Josephson-coupled rotors on an open chain of five sites

Each site has an angle θᵢ of period 2π, with Lᵢ = −i∂/∂θᵢ and θᵢⱼ = θᵢ − θⱼ. Enclose the lowest eigenvalue E₀ of
  (a) H = L₁² + L₂² + L₃² + L₄² + L₅² − 8 cos θ₁₂ − 16 cos θ₂₃ − 16 cos θ₃₄ − 8 cos θ₄₅
  (b) H = L₁² + L₂² + 3L₃² + L₄² + L₅² − 16 cos θ₁₂ − 16 cos θ₂₃ − 16 cos θ₃₄ − 16 cos θ₄₅
  (c) H = 2L₁² + L₂² + L₃² + L₄² + 2L₅² − 20 cos θ₁₂ − 16 cos θ₂₃ − 16 cos θ₃₄ − 20 cos θ₄₅
  (d) H = 3L₁² + L₂² + 2L₃² + L₄² + 3L₅² − 12 cos θ₁₂ − 12 cos θ₂₃ − 12 cos θ₃₄ − 12 cos θ₄₅

Bounds are rounded outwards (lower ones down, upper ones up). Percentages come from the rounded numbers as printed.

(a) For positive ψ, the least value of Hψ/ψ is a lower bound (Barta). Take ln ψ = cos θ₁₂ + (3/2) cos θ₂₃ + (3/2) cos θ₃₄ + cos θ₄₅. With aᵢⱼ for its coefficients and sᵢ = Σⱼ aᵢⱼ, Lᵢ²ψ/ψ = Σⱼ aᵢⱼ cos θᵢⱼ − (Σⱼ aᵢⱼ sin θᵢⱼ)², and by Cauchy–Schwarz the square is at most sᵢΣⱼ aᵢⱼ sin²θᵢⱼ. The sites have s = 1, 5/2, 3, 5/2, 1. For H = Σ CᵢLᵢ² − Σ Jᵢⱼ cos θᵢⱼ, a bond with cosine c then contributes at least −aᵢⱼ(Cᵢsᵢ + Cⱼsⱼ)(1 − c²) − [Jᵢⱼ − aᵢⱼ(Cᵢ + Cⱼ)]c:
  1–2, 4–5: −(7/2)(1 − c²) − 6c ≥ −85/14, at c = 6/7
  2–3, 3–4: −(33/4)(1 − c²) − 13c ≥ −1765/132, at c = 26/33
Adding the minima, E₀ ≥ −38.8853.

For an upper bound, take cos⁴(θ₁₂/2) cos⁸(θ₂₃/2) cos⁸(θ₃₄/2) cos⁴(θ₄₅/2). These bonds form a tree, so their angles are independent. A power n has ⟨cos θ⟩ = n/(n + 1), and adds n²/(8n − 4) to ⟨L²⟩ at each end. So ⟨H⟩ = 2·(4/7) + 2·(16/15) + 2·(16/15) + 2·(4/7) − 8·(4/5) − 16·(8/9) − 16·(8/9) − 8·(4/5) ≤ −34.6920.

Hence −38.8853 ≤ E₀ ≤ −34.6920, a gap of 32% of the trial energy's height above the classical minimum (48 − 34.692 = 13.308).

(b) Take ln ψ = (3/2) cos θ₁₂ + cos θ₂₃ + cos θ₃₄ + (3/2) cos θ₄₅. The sites have s = 3/2, 5/2, 2, 5/2, 3/2. The bonds give
  1–2, 4–5: −6(1 − c²) − 13c ≥ −13, at c = 1
  2–3, 3–4: −(17/2)(1 − c²) − 12c ≥ −433/34, at c = 12/17
Adding the minima, E₀ ≥ −875/17 ≥ −51.4706.

For an upper bound, take cos⁸(θ₁₂/2) cos⁴(θ₂₃/2) cos⁴(θ₃₄/2) cos⁸(θ₄₅/2). So ⟨H⟩ = 2·(16/15) + 4·(4/7) + 4·(4/7) + 2·(16/15) − 16·(8/9) − 16·(4/5) − 16·(4/5) − 16·(8/9) = −2848/63 ≤ −45.2063.

Hence −51.4706 ≤ E₀ ≤ −45.2063, a gap of 33% of the trial energy's height above the classical minimum (64 − 45.2063 = 18.7937).

(c) Take ln ψ = (3/2) cos θ₁₂ + cos θ₂₃ + (3/2) cos θ₃₄ + (3/2) cos θ₄₅. The sites have s = 3/2, 5/2, 5/2, 3, 3/2. The bonds give
  1–2: −(33/4)(1 − c²) − (31/2)c ≥ −1025/66, at c = 31/33
  2–3: −5(1 − c²) − 14c ≥ −14, at c = 1
  3–4: −(33/4)(1 − c²) − 13c ≥ −1765/132, at c = 26/33
  4–5: −9(1 − c²) − (31/2)c ≥ −2257/144, at c = 31/36
Adding the minima, E₀ ≥ −58.5752.

For an upper bound, take cos⁶(θ₁₂/2) cos⁸(θ₂₃/2) cos⁸(θ₃₄/2) cos⁶(θ₄₅/2). So ⟨H⟩ = 3·(9/11) + 2·(16/15) + 2·(16/15) + 3·(9/11) − 20·(6/7) − 16·(8/9) − 16·(8/9) − 20·(6/7) ≤ −53.5544.

Hence −58.5752 ≤ E₀ ≤ −53.5544, a gap of 27% of the trial energy's height above the classical minimum (72 − 53.5544 = 18.4456).

(d) Take ln ψ = cos θ₁₂ + cos θ₂₃ + cos θ₃₄ + cos θ₄₅. The sites have s = 1, 2, 2, 2, 1. The bonds give
  1–2, 4–5: −5(1 − c²) − 8c ≥ −41/5, at c = 4/5
  2–3, 3–4: −6(1 − c²) − 9c ≥ −75/8, at c = 3/4
Adding the minima, E₀ ≥ −35.15.

For an upper bound, take cos⁴(θ₁₂/2) cos⁴(θ₂₃/2) cos⁴(θ₃₄/2) cos⁴(θ₄₅/2). So ⟨H⟩ = 4·(4/7) + 3·(4/7) + 3·(4/7) + 4·(4/7) − 12·(4/5) − 12·(4/5) − 12·(4/5) − 12·(4/5) = −152/5 = −30.4.

Hence −35.15 ≤ E₀ ≤ −30.4, a gap of 27% of the trial energy's height above the classical minimum (48 − 30.4 = 17.6).